Entropy of the four-colouring problem on a two-dimensional net with coordination 2, 3, 4 and 5

The infinite net has sites A, B, C and D in each cell (x,y). The bonds are A–B, A–C(−1,0), B–B(0,1), B–D, B–D(0,−1), C–D, C–D(0,−1) and their translates, where a bare letter means cell 0. Each site has one of the colours a, b, c, d, and δᵢⱼ is 1 for equal colours and 0 otherwise. The Boltzmann weight has a factor (1 − δᵢⱼ) for each bond. Z sums these weights on a box of N sites with free boundaries. Bound p = lim (ln Z)/N, the entropy per site.

Bounds are rounded outwards (lower ones down, upper ones up). Gaps and percentages come from the printed numbers.

Label sublattices by y mod 2, and give the states a, b, c, d independent probabilities (1/2, 0, 1/2, 0) on A and D; (0, 0, 0, 1) on B₀; (0, 1, 0, 0) on B₁; (0, 1/2, 0, 1/2) on C, which breaks no exclusion. No state has an entropy above p, so p ≥ 0.5198.

Order the sites by y, then x, then letter, and write the weight as a product of one factor W per site, which depends on that site and on a few earlier ones, its shield. Summing over the last site turns its W into a number R(shield), and so on backwards, so each site multiplies Z by between min R and max R. Moving a positive factor from some sites in one W to their translates in another leaves p unchanged, and can make R more even. Each site is numbered 0, and its shield 1, 2, … is the first k of its list, but always includes those before the semicolon, with which it interacts.
A: C(−1,0); D(0,−1), B(0,−1), D(−1,0), D(1,−1), B(1,−1), B(−1,0)
B: A, D(0,−1), B(0,−1); D(−1,0), D(1,−1), B(1,−1), B(−1,0)
C: D(0,−1); B, D(1,−1), B(1,−1), D(−1,0), B(−1,0), D(2,−1)
D: C, B; D(−1,0), D(1,−1), B(1,−1), B(−1,0), D(2,−1)
Shield states are listed up to permuting the colours. States that break an exclusion within the shield cannot occur, and are left out.

With nothing moved, only the sites that interact with site 0 matter.
A: W = (1 − δ₀₁), and R = 3 always.
B: With the exclusion already obeyed on 2–3, W = (1 − δ₀₁)(1 − δ₀₂)(1 − δ₀₃), so R(aab) = R(aba) = 2, R(abc) = 1.
C: W = (1 − δ₀₁), and R = 3 always.
D: W = (1 − δ₀₁)(1 − δ₀₂), so R(aa) = 3, R(ab) = 2.
Hence 3 × 1 × 3 × 2 ≤ e^(4p) ≤ 3 × 2 × 3 × 3, and 0.722 ≤ p ≤ 0.998.

At k = 2, move factors from 1,2 of D to 0,2 of C.
A: W = (1 − δ₀₁), and R = 3 always.
B: With the exclusion already obeyed on 2–3, W = (1 − δ₀₁)(1 − δ₀₂)(1 − δ₀₃), so R(aab) = R(aba) = 2, R(abc) = 1.
C: With the exclusion already obeyed on 1–2, W = (1 − δ₀₁) · (3/2)^δ₀₂, and R = 3/2 + 2 = 7/2 always.
D: W = (1 − δ₀₁)(1 − δ₀₂) · (2/3)^δ₁₂, and R = 3×2/3 = 2 always.
Hence 3 × 1 × 7/2 × 2 ≤ e^(4p) ≤ 3 × 2 × 7/2 × 2, and 0.761 ≤ p ≤ 0.935.

At k = 3, move factors from 1,2 of B to 0,2 of A; 1,3 of B to 0,3 of A and 1,2 of D to 0,2 of C.
A: With the exclusion already obeyed on 2–3, W = (1 − δ₀₁) · 2^(δ₀₂ + δ₀₃), so R(aab) = R(aba) = 2 + 2 = 4, R(abc) = 2×2 + 1 = 5.
B: With the exclusion already obeyed on 2–3, W = (1 − δ₀₁)(1 − δ₀₂)(1 − δ₀₃) · (1/2)^(δ₁₂ + δ₁₃), and R = 2×1/2 = 1 always.
C: With the exclusion already obeyed on 1–2, W = (1 − δ₀₁) · (3/2)^δ₀₂, and R = 3/2 + 2 = 7/2 always.
D: W = (1 − δ₀₁)(1 − δ₀₂) · (2/3)^δ₁₂, and R = 3×2/3 = 2 always.
Hence 4 × 1 × 7/2 × 2 ≤ e^(4p) ≤ 5 × 1 × 7/2 × 2, and 0.833 ≤ p ≤ 0.889.

At k = 4, move factors from 1,2 of A to 0,3 of C; 1,3 of A to 0,4 of C; 1,2 of B to 0,2 of A; 1,3 of B to 0,3 of A and 1,2 of D to 0,2 of C.
A: With the exclusion already obeyed on 2–3 and 1–4, W = (1 − δ₀₁) · (5/4)^(δ₁₂ + δ₁₃) · 2^(δ₀₂ + δ₀₃), and R = 5/2 + 2×5/4 = 5 always.
B: With the exclusion already obeyed on 2–3, W = (1 − δ₀₁)(1 − δ₀₂)(1 − δ₀₃) · (1/2)^(δ₁₂ + δ₁₃), and R = 2×1/2 = 1 always.
C: With the exclusion already obeyed on 1–2 and 3–4, W = (1 − δ₀₁) · (4/5)^(δ₀₃ + δ₀₄) · (3/2)^δ₀₂, so R(abab) = R(abba) = 6/5 + 2 = 16/5, R(abac) = R(abca) = 3/2 + 4/5 + 1 = 33/10, R(abbc) = R(abcb) = 6/5 + 4/5 + 1 = 3, R(abcd) = 3/2 + 2×4/5 = 31/10.
D: W = (1 − δ₀₁)(1 − δ₀₂) · (2/3)^δ₁₂, and R = 3×2/3 = 2 always.
Hence 5 × 1 × 3 × 2 ≤ e^(4p) ≤ 5 × 1 × 33/10 × 2, and 0.850 ≤ p ≤ 0.875.

Next, arbitrary moved factors are optimized for each side separately, the lower one by a local search. The upper bound is then the Markov entropy decomposition, which replaces the entropy per site by that of a site given its shield. Gaps are relative to Δ ≈ 0.862, the midpoint of the best bounds.
k | shield states | p ≥ | p ≤ | gap/Δ | time
1 | 7 | 0.722 | 0.998 | 32% | 0.06 s
2 | 8 | 0.761 | 0.935 | 20% | 0.05 s
3 | 14 | 0.833 | 0.881 | 5.6% | 0.06 s
4 | 39 | 0.852 | 0.869 | 2.0% | 0.08 s
5 | 124 | 0.8587 | 0.8657 | 0.81% | 0.1 s
6 | 348 | 0.8612 | 0.8637 | 0.29% | 0.2 s
7 | 1,194 | 0.86176 | 0.86266 | 0.10% | 1 s

The Bethe approximation, 0.8829, lies 2.3% of Δ above the best upper bound. At k = 6, the upper bound is 0.998 with nothing moved, no better with one-site factors, 0.8675 with pairs, 0.8651 with triples and 0.8637 with four-site factors, as with all factors.